From DQ towards DQG, one inequality at a time: HNAs with As–N–H at 150°, (5e, 4o)

The model geometry is Cs, with these bond lengths in Å: As–N 1.68; N–H 1.03. Angle: H–N–As 119°. From there the angle As–N–H is set to 150°. H is the Coulomb Hamiltonian of 5 electrons in the 4 natural orbitals of a ²A′ CASSCF/cc-pVDZ solution, with 18 inner orbitals (14 a′, 4 a″) kept full. This finite model is defined by its integrals in double precision, and its lower bounds say nothing about the continuum.

Orbitals (Cs labels; main atomic weights):
1 (a′): in-plane π(As–N); N 2p 69%, As 4p 26%
2 (a″): π(As–N); N 2p 60%, As 4p 39%
3 (a′): in-plane π*(As–N); As 4p 74%, N 2p 23%
4 (a″): π*(As–N); As 4p 60%, N 2p 40%

The determinant Φ with occupations |2210⟩ and unpaired spins up lies at −2289.1220 hartree. E is H's lowest doublet eigenvalue, in millihartree (mEh) from there, and −E will be called the correlation energy. Starting from the DQ lower bound, how much does each short violated inequality of type G buy?

Energy bounds are rounded outwards (lower ones down, upper ones up). The gaps and percentages that follow come from the printed numbers.

⟨H⟩ is linear in the one- and two-electron density matrices (the moments), so its minimum under conditions that every state obeys is a lower bound, here certified in interval arithmetic. The minimizing moments are called the optimum. With annihilators a, occupations n = a†a and their total N, ⟨B†B⟩ ≥ 0 for any linear combination B of monomials aa (D), a†a† (Q) or a†a (G). With S_z = S = 1/2, the sum rules are ⟨X(N↑ − 3)⟩ = ⟨X(N↓ − 2)⟩ = ⟨XS₊⟩ = 0 for X = 1 or a†a.

Full CI (10 ²A′ functions) gives a state Ψ with the leading weights |2210⟩ 0.916, |2012⟩ 0.051, |1121⟩ 0.027, |1022⟩ 0.0025, |2111⟩ 0.0023, |0212⟩ 0.00073 and occupations 1.969, 1.864, 1.030, 0.138. Ψ proves E ≤ −54.314 and is numerically exact, so a lower bound's gap to that is its own slack. DQ gives E ≥ −126.4, a gap of 133% of the correlation energy, and DQG gives E ≥ −56.089 (3.3%, in 0.05 s). Each step below finds a few monomials that expose a violation in the last optimum, imposes the condition on all their combinations (a small block of its matrix), and minimizes again. Progress is given as a share of the way from DQ to DQG. Moments are uncertified, and those of the DQ optimum include the occupations 1.840, 1.721, 1.156, 0.283.

Step 1. The optimum violates G on orbitals 1 [in-plane π(As–N)], 2 [π(As–N)], 3 [in-plane π*(As–N)] and 4 [π*(As–N)]. Take B₁ = a†₄↑a₂↑, B₂ = a†₃↓a₁↓ and B₃ = a†₂↓a₄↓.
rounded mean of | Ψ | DQ
B₁†B₁ = n₂↑(1−n₄↑) = n₂↑ − n₂↑n₄↑ | 0.926 | 0.857
B₂†B₂ = n₁↓(1−n₃↓) = n₁↓ − n₁↓n₃↓ | 0.968 | 0.841
B₃†B₃ = (1−n₂↓)n₄↓ = n₄↓ − n₂↓n₄↓ | 0.062 | 0.140
B₁†B₂ = a†₂↑a₄↑a†₃↓a₁↓ = −a†₂↑a†₃↓a₄↑a₁↓ | 0.022 | 0.011
B₁†B₃ = a†₂↑a₄↑a†₂↓a₄↓ = a†₂↑a†₂↓a₄↓a₄↑ | −0.215 | −0.346
B₂†B₃ = a†₁↓a₃↓a†₂↓a₄↓ = a†₁↓a†₂↓a₄↓a₃↓ | −0.089 | −0.336
For B = B₁ + B₂ + 2B₃, the last column gives ⟨B†B⟩ = 0.857 + 0.841 + 4×0.140 + 2×0.011 − 4×0.346 − 4×0.336 = −0.448, against 0.970 in Ψ. Then E ≥ −116.0, up by 10.4, and 15% of the way.

Step 2. The optimum violates G on orbitals 3 [in-plane π*(As–N)] and 4 [π*(As–N)]. For B = a†₃↑a₄↓, B†B = (1−n₃↑)n₄↓ = n₄↓ − n₃↑n₄↓ has the rounded mean 0.000 in Ψ, but −0.055 in that optimum. Then E ≥ −115.3, up by 0.7, and 16% of the way.

Step 3. The optimum violates G on orbitals 1 [in-plane π(As–N)], 2 [π(As–N)], 3 [in-plane π*(As–N)] and 4 [π*(As–N)]. Take B₁ = a†₄↑a₂↑, B₂ = a†₂↓a₄↓ and B₃ = a†₁↓a₃↓.
rounded mean of | Ψ | after step 2
B₁†B₁ = n₂↑(1−n₄↑) = n₂↑ − n₂↑n₄↑ | 0.926 | 0.788
B₂†B₂ = (1−n₂↓)n₄↓ = n₄↓ − n₂↓n₄↓ | 0.062 | 0.171
B₃†B₃ = (1−n₁↓)n₃↓ = n₃↓ − n₁↓n₃↓ | 0.028 | 0.160
B₁†B₂ = a†₂↑a₄↑a†₂↓a₄↓ = a†₂↑a†₂↓a₄↓a₄↑ | −0.215 | −0.267
B₁†B₃ = a†₂↑a₄↑a†₁↓a₃↓ = a†₁↓a†₂↑a₄↑a₃↓ | −0.124 | −0.333
B₂†B₃ = a†₄↓a₂↓a†₁↓a₃↓ = −a†₁↓a†₄↓a₃↓a₂↓ | 0.029 | −0.044
For B = B₁ + B₂ + B₃, the last column gives ⟨B†B⟩ = 0.788 + 0.171 + 0.160 − 2×0.267 − 2×0.333 − 2×0.044 = −0.169, against 0.396 in Ψ. Then E ≥ −114.1, up by 1.2, and 17% of the way.

Step 4. The optimum violates G on orbitals 2 [π(As–N)], 3 [in-plane π*(As–N)] and 4 [π*(As–N)]. Take B₁ = a†₃↑a₂↓ and B₂ = a†₃↑a₄↓.
rounded mean of | Ψ | after step 3
B₁†B₁ = n₂↓(1−n₃↑) = n₂↓ − n₂↓n₃↑ | 0.000 | 0.197
B₂†B₂ = (1−n₃↑)n₄↓ = n₄↓ − n₃↑n₄↓ | 0.000 | 0.000
B₁†B₂ = (1 − n₃↑)a†₂↓a₄↓ | 0.000 | 0.109
In the last column B₂ has a mean square of about zero, which by Cauchy–Schwarz leaves no room for such a cross term. For B = B₁ − 2B₂, ⟨B†B⟩ = 0.197 + 4×0.000 − 4×0.109 = −0.239, against 0.000 in Ψ. Then E ≥ −112.7, up by 1.4, and 19% of the way.

Step 5. The optimum violates G on orbitals 2 [π(As–N)], 3 [in-plane π*(As–N)] and 4 [π*(As–N)]. Take B₁ = a†₂↑a₃↓ and B₂ = a†₄↑a₃↓.
rounded mean of | Ψ | after step 4
B₁†B₁ = (1−n₂↑)n₃↓ = n₃↓ − n₂↑n₃↓ | 0.019 | 0.068
B₂†B₂ = n₃↓(1−n₄↑) = n₃↓ − n₃↓n₄↑ | 0.009 | 0.006
B₁†B₂ = −n₃↓a†₄↑a₂↑ | 0.007 | 0.069
In the last column the cross term's size exceeds the Cauchy–Schwarz limit √(0.068×0.006) = 0.020. For B = B₁ − B₂, ⟨B†B⟩ = 0.068 + 0.006 − 2×0.069 = −0.064, against 0.014 in Ψ. Then E ≥ −112.5, up by 0.2, and 20% of the way.

Step 6. The optimum violates G on orbitals 1 [in-plane π(As–N)] and 3 [in-plane π*(As–N)]. Take B₁ = a†₁↑a₃↓ and B₂ = a†₃↑a₃↓.
rounded mean of | Ψ | after step 5
B₁†B₁ = (1−n₁↑)n₃↓ = n₃↓ − n₁↑n₃↓ | 0.001 | 0.026
B₂†B₂ = (1−n₃↑)n₃↓ = n₃↓ − n₃↑n₃↓ | 0.001 | 0.020
B₁†B₂ = −n₃↓a†₃↑a₁↑ | 0.001 | 0.089
In the last column the cross term's size exceeds the Cauchy–Schwarz limit √(0.026×0.020) = 0.023. For B = B₁ − B₂, ⟨B†B⟩ = 0.026 + 0.020 − 2×0.089 = −0.132, against 0.000 in Ψ. Then E ≥ −110.4, up by 2.1, and 23% of the way.

Step 7. The optimum violates G on orbitals 3 [in-plane π*(As–N)] and 4 [π*(As–N)]. Take B₁ = a†₃↑a₄↓ and B₂ = a†₄↑a₃↓.
rounded mean of | Ψ | after step 6
B₁†B₁ = (1−n₃↑)n₄↓ = n₄↓ − n₃↑n₄↓ | 0.000 | 0.042
B₂†B₂ = n₃↓(1−n₄↑) = n₃↓ − n₃↓n₄↑ | 0.009 | 0.019
B₁†B₂ = a†₄↓a₃↑a†₄↑a₃↓ = −a†₄↑a†₄↓a₃↓a₃↑ | 0.000 | 0.092
In the last column the cross term's size exceeds the Cauchy–Schwarz limit √(0.042×0.019) = 0.028. For B = B₁ − B₂, ⟨B†B⟩ = 0.042 + 0.019 − 2×0.092 = −0.123, against 0.009 in Ψ. Then E ≥ −109.6, up by 0.8, and 24% of the way.

Step 8. The optimum violates G on orbitals 2 [π(As–N)], 3 [in-plane π*(As–N)] and 4 [π*(As–N)]. Take B₁ = a†₃↑a₂↓, B₂ = a†₃↑a₄↓ and B₃ = a†₄↑a₃↓.
rounded mean of | Ψ | after step 7
B₁†B₁ = n₂↓(1−n₃↑) = n₂↓ − n₂↓n₃↑ | 0.000 | 0.138
B₂†B₂ = (1−n₃↑)n₄↓ = n₄↓ − n₃↑n₄↓ | 0.000 | 0.049
B₃†B₃ = n₃↓(1−n₄↑) = n₃↓ − n₃↓n₄↑ | 0.009 | 0.029
B₁†B₂ = (1 − n₃↑)a†₂↓a₄↓ | 0.000 | 0.083
B₁†B₃ = a†₂↓a₃↑a†₄↑a₃↓ = a†₂↓a†₄↑a₃↓a₃↑ | 0.000 | −0.037
B₂†B₃ = a†₄↓a₃↑a†₄↑a₃↓ = −a†₄↑a†₄↓a₃↓a₃↑ | 0.000 | 0.038
For B = B₁ − B₂ + B₃, the last column gives ⟨B†B⟩ = 0.138 + 0.049 + 0.029 − 2×0.083 − 2×0.037 − 2×0.038 = −0.100, against 0.009 in Ψ. Then E ≥ −109.3, up by 0.3, and 24% of the way.

Step 9. The optimum violates G on orbitals 1 [in-plane π(As–N)], 2 [π(As–N)], 3 [in-plane π*(As–N)] and 4 [π*(As–N)]. Take B₁ = a†₃↑a₂↓, B₂ = a†₄↑a₃↓ and B₃ = a†₁↑a₄↓.
rounded mean of | Ψ | after step 8
B₁†B₁ = n₂↓(1−n₃↑) = n₂↓ − n₂↓n₃↑ | 0.000 | 0.140
B₂†B₂ = n₃↓(1−n₄↑) = n₃↓ − n₃↓n₄↑ | 0.009 | 0.026
B₃†B₃ = (1−n₁↑)n₄↓ = n₄↓ − n₁↑n₄↓ | 0.001 | 0.024
B₁†B₂ = a†₂↓a₃↑a†₄↑a₃↓ = a†₂↓a†₄↑a₃↓a₃↑ | 0.000 | 0.044
B₁†B₃ = a†₂↓a₃↑a†₁↑a₄↓ = −a†₁↑a†₂↓a₄↓a₃↑ | 0.000 | 0.063
B₂†B₃ = a†₃↓a₄↑a†₁↑a₄↓ = −a†₁↑a†₃↓a₄↓a₄↑ | 0.000 | −0.031
For B = B₁ − B₂ − B₃, the last column gives ⟨B†B⟩ = 0.140 + 0.026 + 0.024 − 2×0.044 − 2×0.063 − 2×0.031 = −0.086, against 0.010 in Ψ. Then E ≥ −109.2, up by 0.1, and 24% of the way.

Step 10. The optimum violates G on orbitals 1 [in-plane π(As–N)], 2 [π(As–N)], 3 [in-plane π*(As–N)] and 4 [π*(As–N)]. Take B₁ = a†₃↓a₁↓, B₂ = a†₂↓a₄↓ and B₃ = a†₂↑a₄↑.
rounded mean of | Ψ | after step 9
B₁†B₁ = n₁↓(1−n₃↓) = n₁↓ − n₁↓n₃↓ | 0.968 | 0.825
B₂†B₂ = (1−n₂↓)n₄↓ = n₄↓ − n₂↓n₄↓ | 0.062 | 0.172
B₃†B₃ = (1−n₂↑)n₄↑ = n₄↑ − n₂↑n₄↑ | 0.071 | 0.091
B₁†B₂ = a†₁↓a₃↓a†₂↓a₄↓ = a†₁↓a†₂↓a₄↓a₃↓ | −0.089 | −0.287
B₁†B₃ = a†₁↓a₃↓a†₂↑a₄↑ = a†₁↓a†₂↑a₄↑a₃↓ | −0.124 | −0.225
B₂†B₃ = a†₄↓a₂↓a†₂↑a₄↑ = −a†₂↑a†₄↓a₄↑a₂↓ | 0.012 | −0.012
For B = B₁ + 2B₂ + 2B₃, the last column gives ⟨B†B⟩ = 0.825 + 4×0.172 + 4×0.091 − 4×0.287 − 4×0.225 − 8×0.012 = −0.267, against 0.744 in Ψ. Then E ≥ −107.7, up by 1.5, and 27% of the way.

Some later steps, taken in the same way:
step | type | the block's lowest eigenvalue | E ≥ | of the way | gap over −E
15 | G | −0.0053 | −105.2 | 30% | 94%
20 | G | −0.0027 | −104.2 | 32% | 92%
30 | G | −0.000062 | −104.1 | 32% | 92%
32 | G | −0.000007 | −104.1 | 32% | 92%

At step 10, withdrawing the block of step 1, 2, 3, 4, 5, 6, 7, 8, 9 or 10 would cost 4.3, under 0.1, 2.9, under 0.1, 2.7, 3.3, under 0.1, 0.4, 0.1 or 1.5 mEh. After step 32 the search finds nothing more to add. After step 32, the whole matrix still has an eigenvalue of −0.23 in G.